The transverse-field Ising model on a 9-site fragment of the face-centred cubic lattice, at Γ = 3

With Pauli matrices on 9 sites, H = C − Γ Σ Xᵢ and C = Σ J ZᵢZⱼ over 14 bonds:
J = 1 on 1–2, 1–5, 2–3, 2–4, 2–5, 2–6, 3–6, 4–6, 5–7, 5–8, 5–9, 6–9, 7–9, 8–9
Bound the lowest energy E₀.

Bounds are rounded outwards (lower ones down, upper ones up), and the values g(b) are rounded down before they are summed. Errors come from the printed bounds.

C is least, −8, in 4 configurations, such as {2,6,7,8} down, which frustrates 1–5, 2–6, 5–9. So −8 − 9×3 = −35 ≤ E₀ ≤ −27, the energy with every X = 1. Give each site half of its bonds' energy, of size at most ½Σ|J|. Xᵢ anticommutes with that, so E₀ ≥ −5×√(3² + 1²) − 2×√(3² + 2²) − 2×√(3² + 2.5²) ≥ −30.833.

No off-diagonal element is positive, so E₀ ≥ min Hψ/ψ over configurations, for any ψ > 0 (Barta). Take ψ = r^(C/2) with r = 0.866. If flipping site i raises C by 2bᵢ, then Hψ/ψ = Σ g(bᵢ) with g(b) = −b/2 − 3×0.866ᵇ, which is at least −3.962 at b = 5, −3.688 at 4, −3.449 at 3, −3.25 at 2, −3.098 at 1, −3 at 0, −2.965 at −1, −3.001 at −2, −3.12 at −3, −3.334 at −4, −3.66 at −5. The worst configuration at each value of C:
C | configurations | down spins of the worst | Hψ/ψ
−8 | 4 | {2,6,7,8} | g(3) + 6g(2) + g(1) + g(0) ≥ −29.047
−6 | 18 | {1,6,7,8} | g(4) + 4g(2) + g(1) + 2g(0) + g(−1) ≥ −28.751
−4 | 112 | {5,6} | g(5) + g(4) + 6g(0) + g(−1) ≥ −28.615
−2 | 90 | {6,7,8} | g(4) + 3g(2) + 2g(0) + g(−1) + g(−2) + g(−3) ≥ −28.524
0 | 88 | {2,6} | g(3) + 3g(2) + g(0) + 3g(−2) + g(−3) ≥ −28.322
2 | 100 | {1,3,4} | 3g(2) + g(1) + g(0) + 2g(−2) + g(−3) + g(−4) ≥ −28.304
4 | 48 | {2} | g(5) + 3g(0) + 3g(−2) + g(−3) + g(−4) ≥ −28.419
6 | 36 | {6} | g(4) + 2g(0) + 4g(−2) + g(−3) + g(−5) ≥ −28.472
8 | 4 | {2,3,4,6} | g(0) + g(−1) + 6g(−2) + g(−3) ≥ −27.091
10 | 10 | {3} | g(2) + 5g(−2) + g(−3) + g(−4) + g(−5) ≥ −28.369
14 | 2 | {} | 5g(−2) + 2g(−4) + 2g(−5) ≥ −28.993
So Barta's bound is E₀ ≥ −29.047.

The eigenvector certifies −28.00635 ≤ E₀ ≤ −28.00634. It has mean X ≈ 0.97, and weight ≈ 0.027 on the 4 minima of C. Optimized Barta and Rayleigh bounds, with sizes counted after symmetry, and errors from that upper end relative to the 1.00634 that it gains below −27:
  log ψ ∝ C (1 parameter): −29.035 (102%) and −27.9965 (0.98%)
  a weight per bond (6 parameters): −28.706 (70%) and −27.9983 (0.80%)
  + ZᵢZⱼ at distance 2 (12 parameters): −28.104 (9.7%) and −28.00615 (0.019%)
  + all ZᵢZⱼ (13 parameters): −28.075 (6.8%) and −28.00625 (<0.01%)
  + any function of each bᵢ (18 parameters): −28.019 (1.3%) and −28.00634 (<0.01%)
Minimizing ⟨H⟩ subject only to ⟨O†O⟩ ≥ 0 needs no enumeration. It gives −28.034 (2.7%; 43 moments) with O spanned by 1 and single Paulis, −28.034 (2.7%; 85 moments) with bond ZZ too and −28.00647 (0.013%; 438 moments, 0.3 s) with all bond strings.

The two simple lower bounds at other fields, each retuned, with wC shared out among the sites and the rest bounded by C's minimum:
Γ | w | anticommutation ≥ | r | Barta ≥ | E₀ ≤
0.25 | 0.1 | −9.90 | 0.53 | −8.85 | −8.38
1 | 0.4 | −15.58 | 0.722 | −13.23 | −11.55
10 | 1 | −91.27 | 0.9532 | −90.71 | −90.33